The cost of spin 19 in Tb²³⁺

In atomic units and in the continuum, 42 electrons around a fixed charge 65 have H = Σ (pᵢ²/2 − 65/rᵢ) + Σ 1/rᵢⱼ, with 861 pairs. E is the lowest energy, and E′ the lowest with 40 spins up and 2 down (total spin at least 19). Bound Δ = E′ − E.

Final and intermediate bounds are rounded outwards (lower ones down, upper ones up), with their coefficients rounded in the safe direction. Percentages come from the printed numbers.

1. Bare shells. Each spin has n² places at −4225/(2n²). Freely filled, the shells hold 2, 8, 18, 14. At spin 19 they hold 1, 4, 9, 16, 10 up and 1, 1 down. Without repulsion,
E ≥ −(4225/2)·(2 + 8/4 + 18/9 + 14/16) = −232375/16 ≥ −14524,
E′ ≥ −(4225/2)·(2 + 5/4 + 9/9 + 16/16 + 10/25) = −95485/8 ≥ −11936.

2. Screened shells. Let v = δ/(e^(δr) − 1). Lowering the centrifugal 1/r² to v² + δv makes −65v solvable (Eckart), with levels −(65/n − nδ/2)²/2 for all ℓ < n. Once n²δ ≥ 130 a level counts as 0, which is higher. The two fillings give at least
S = −(65 − δ/2)² − 4(65/2 − δ)² − 9(65/3 − 3δ/2)² − 7(65/4 − 2δ)² = −232375/16 + 1365δ − 105δ²/2;
S′ = −(65 − δ/2)² − (5/2)(65/2 − δ)² − (9/2)(65/3 − 3δ/2)² − 8(65/4 − 2δ)² = −88725/8 + 1040δ − 359δ²/8, if δ ≥ 5.2, which unbinds n = 5 and leaves 10 of the 42 at zero energy.
A cloud with potential Q(1/r − v) turns p²/2 − 65/r into Q/65 of the screened operator plus 1 − Q/65 of the bare one, and each is filled separately.

3. Onsager's inequality. The kernel (1 − e^(−μr))/r < 1/r is positive definite, and completing its square about a potential u(r)/r with u(0) = 0 gives Σ 1/rᵢⱼ ≥ Σ u(rᵢ)/rᵢ − ½∫(u′² + u″²/μ²)dr − 21μ. For u = Q(1 − rv) the integral term is Q²(δ + δ³/(5μ²))(15 − π²)/36, and (15 − π²)/36 < 1/7. Here and below, the rows show each energy's best Q from a scan of integers, and one other.
Q = 42, μ = 1.7δ: E ≥ (42/65)S − (23/65)·14524 − (1764/7 + 1764/(35·1.7²) + 42·1.7/2)δ ≥ −14524 + 576.8δ − 33.93δ², at least −12073 for δ = 8.5.
Q = 48, μ = 1.8δ: E ≥ (48/65)S − (17/65)·14524 − (2304/7 + 2304/(35·1.8²) + 42·1.8/2)δ ≥ −14524 + 620.7δ − 38.77δ², at least −12040 for δ = 8.
Q = 42, μ = 1.7δ: E′ ≥ (42/65)S′ − (23/65)·11936 − (1764/7 + 1764/(35·1.7²) + 42·1.7/2)δ ≥ −11390 + 366.8δ − 29.00δ², at least −10231 for δ = 6.3.
Q = 47, μ = 1.8δ: E′ ≥ (47/65)S′ − (18/65)·11936 − (2209/7 + 2209/(35·1.8²) + 42·1.8/2)δ ≥ −11325 + 379.1δ − 32.45δ², at least −10218 for δ = 5.8.

4. Trial states. For this bound, take the fillings 1s² 2p⁶ 2s² 3d¹⁰ 3s² 3p⁶ 4f¹⁴ and 1s² 2p⁴ 2s¹ 3d⁵ 3s¹ 3p³ 4f⁷ 4s¹ 4p³ 4d⁵ 5g⁹ 5s¹, which needn't be the atom's own. Average over determinants and drop exchange. By Newton's theorem each pair repels by at most ⟨1/r⟩ of its later member, so each subshell sees a point charge Z* and can be hydrogenic. Within a nodeless one there is a further factor 1 − C(4n, 2n)/16ⁿ, at most 5/8 for 1s, 0.73 for 2p, 0.78 for 3d, 0.81 for 4f and 0.83 for 5g. Some combination of hydrogenic 1s, 2s, 3s, 4s and 5s is orthogonal to the 1s, 2s, 3s and 4s already chosen, and serves as 5s with energy at most −Z*²/50; likewise for 2s, 3s, 3p, 4s, 4p and 4d.
1s²: Z* = 65 − 5/16 = 64.6875, energy −2·64.6875²/2 ≤ −4184
2p⁶: Z* = 65 − 2 − 2.5·0.73 = 61.175, energy −6·61.175²/8 ≤ −2806
2s²: Z* = 65 − 8 − 0.5 = 56.5, energy −2·56.5²/8 ≤ −798
3d¹⁰: Z* = 65 − 10 − 4.5·0.78 = 51.49, energy −10·51.49²/18 ≤ −1472
3s²: Z* = 65 − 20 − 0.5 = 44.5, energy −2·44.5²/18 ≤ −220
3p⁶: Z* = 65 − 22 − 2.5 = 40.5, energy −6·40.5²/18 ≤ −546
4f¹⁴: Z* = 65 − 28 − 6.5·0.81 = 31.735, energy −14·31.735²/32 ≤ −440
The sum gives E ≤ −10466.
1s²: Z* = 65 − 5/16 = 64.6875, energy −2·64.6875²/2 ≤ −4184
2p⁴ (3↑, 1↓): Z* = 65 − 2 − 1.5·0.73 = 61.905, energy −4·61.905²/8 ≤ −1916
2s¹ (1↑, 0↓): Z* = 65 − 6 = 59, energy −59²/8 ≤ −435
3d⁵ (5↑, 0↓): Z* = 65 − 7 − 2·0.78 = 56.44, energy −5·56.44²/18 ≤ −884
3s¹ (1↑, 0↓): Z* = 65 − 12 = 53, energy −53²/18 ≤ −156
3p³ (3↑, 0↓): Z* = 65 − 13 − 1 = 51, energy −3·51²/18 ≤ −433
4f⁷ (7↑, 0↓): Z* = 65 − 16 − 3·0.81 = 46.57, energy −7·46.57²/32 ≤ −474
4s¹ (1↑, 0↓): Z* = 65 − 23 = 42, energy −42²/32 ≤ −55
4p³ (3↑, 0↓): Z* = 65 − 24 − 1 = 40, energy −3·40²/32 = −150
4d⁵ (5↑, 0↓): Z* = 65 − 27 − 2 = 36, energy −5·36²/32 ≤ −202
5g⁹ (9↑, 0↓): Z* = 65 − 32 − 4·0.83 = 29.68, energy −9·29.68²/50 ≤ −158
5s¹ (1↑, 0↓): Z* = 65 − 41 = 24, energy −24²/50 ≤ −11
The sum gives E′ ≤ −9058.

Result: Δ ≥ 10466 − 10218 = 248 and Δ ≤ 12040 − 9058 = 2982. So the ground state of Tb²³⁺ has spin at most 18. The bare shells alone give Δ ≥ −1470, so the proof needs the screening. The interval from 248 to 2982 is 106% as wide as the bare value of Δ, which step 1 puts at 14524 − 11936 = 2588. A numerical mean field gives −11002 and −9447, so Δ ≈ 1555 (uncertified).

Second case. The cost of spin 19 in U⁵⁰⁺. 42 electrons around a fixed charge 92 have H = Σ (pᵢ²/2 − 92/rᵢ) + Σ 1/rᵢⱼ, with 861 pairs.

1. Bare shells. Each spin has n² places at −4232/n². Freely filled, the shells hold 2, 8, 18, 14. At spin 19 they hold 1, 4, 9, 16, 10 up and 1, 1 down. Without repulsion,
E ≥ −4232·(2 + 8/4 + 18/9 + 14/16) ≥ −29100,
E′ ≥ −4232·(2 + 5/4 + 9/9 + 16/16 + 10/25) ≥ −23920.

2. Screened shells. The two fillings give at least
S = −(92 − δ/2)² − 4(46 − δ)² − 9(92/3 − 3δ/2)² − 7(23 − 2δ)² = −29095 + 1932δ − 105δ²/2;
S′ = −(92 − δ/2)² − (5/2)(46 − δ)² − (9/2)(92/3 − 3δ/2)² − 8(23 − 2δ)² = −22218 + 1472δ − 359δ²/8, if δ ≥ 7.36, which unbinds n = 5 and leaves 10 of the 42 at zero energy.

3. Onsager's inequality. The kernel (1 − e^(−μr))/r < 1/r is positive definite, and completing its square about a potential u(r)/r with u(0) = 0 gives Σ 1/rᵢⱼ ≥ Σ u(rᵢ)/rᵢ − ½∫(u′² + u″²/μ²)dr − 21μ.
Q = 42, μ = 1.7δ: E ≥ (21/46)S − (25/46)·29100 − (1764/7 + 1764/(35·1.7²) + 42·1.7/2)δ ≥ −29100 + 576.8δ − 23.97δ², at least −25640 for δ = 12.
Q = 49, μ = 1.9δ: E ≥ (49/92)S − (43/92)·29100 − (2401/7 + 2401/(35·1.9²) + 42·1.9/2)δ ≥ −29100 + 627.0δ − 27.97δ², at least −25590 for δ = 11.
Q = 42, μ = 1.7δ: E′ ≥ (21/46)S′ − (25/46)·23920 − (1764/7 + 1764/(35·1.7²) + 42·1.7/2)δ ≥ −23150 + 366.8δ − 20.49δ², at least −21510 for δ = 9.
Q = 46, μ = 1.8δ: E′ ≥ (1/2)S′ − (1/2)·23920 − (2116/7 + 2116/(35·1.8²) + 42·1.8/2)δ ≥ −23070 + 377.2δ − 22.44δ², at least −21490 for δ = 8.4.

4. Trial states.
1s²: Z* = 92 − 5/16 = 91.6875, energy −2·91.6875²/2 ≤ −8406
2p⁶: Z* = 92 − 2 − 2.5·0.73 = 88.175, energy −6·88.175²/8 ≤ −5831
2s²: Z* = 92 − 8 − 0.5 = 83.5, energy −2·83.5²/8 ≤ −1743
3d¹⁰: Z* = 92 − 10 − 4.5·0.78 = 78.49, energy −10·78.49²/18 ≤ −3422
3s²: Z* = 92 − 20 − 0.5 = 71.5, energy −2·71.5²/18 ≤ −568
3p⁶: Z* = 92 − 22 − 2.5 = 67.5, energy −6·67.5²/18 ≤ −1518
4f¹⁴: Z* = 92 − 28 − 6.5·0.81 = 58.735, energy −14·58.735²/32 ≤ −1509
The sum is −22997, and rounding up, E ≤ −22990.
1s²: Z* = 92 − 5/16 = 91.6875, energy −2·91.6875²/2 ≤ −8406
2p⁴ (3↑, 1↓): Z* = 92 − 2 − 1.5·0.73 = 88.905, energy −4·88.905²/8 ≤ −3952
2s¹ (1↑, 0↓): Z* = 92 − 6 = 86, energy −86²/8 ≤ −924
3d⁵ (5↑, 0↓): Z* = 92 − 7 − 2·0.78 = 83.44, energy −5·83.44²/18 ≤ −1933
3s¹ (1↑, 0↓): Z* = 92 − 12 = 80, energy −80²/18 ≤ −355
3p³ (3↑, 0↓): Z* = 92 − 13 − 1 = 78, energy −3·78²/18 = −1014
4f⁷ (7↑, 0↓): Z* = 92 − 16 − 3·0.81 = 73.57, energy −7·73.57²/32 ≤ −1183
4s¹ (1↑, 0↓): Z* = 92 − 23 = 69, energy −69²/32 ≤ −148
4p³ (3↑, 0↓): Z* = 92 − 24 − 1 = 67, energy −3·67²/32 ≤ −420
4d⁵ (5↑, 0↓): Z* = 92 − 27 − 2 = 63, energy −5·63²/32 ≤ −620
5g⁹ (9↑, 0↓): Z* = 92 − 32 − 4·0.83 = 56.68, energy −9·56.68²/50 ≤ −578
5s¹ (1↑, 0↓): Z* = 92 − 41 = 51, energy −51²/50 ≤ −52
The sum is −19585, and rounding up, E′ ≤ −19580.

Result: Δ ≥ 22990 − 21490 = 1500 and Δ ≤ 25590 − 19580 = 6010. So the ground state of U⁵⁰⁺ has spin at most 18. The bare shells alone give Δ ≥ −930, so the proof needs the screening. The interval from 1500 to 6010 is 87.1% as wide as the bare value of Δ, which step 1 puts at 29100 − 23920 = 5180. A numerical mean field gives −23902 and −20241, so Δ ≈ 3661 (uncertified).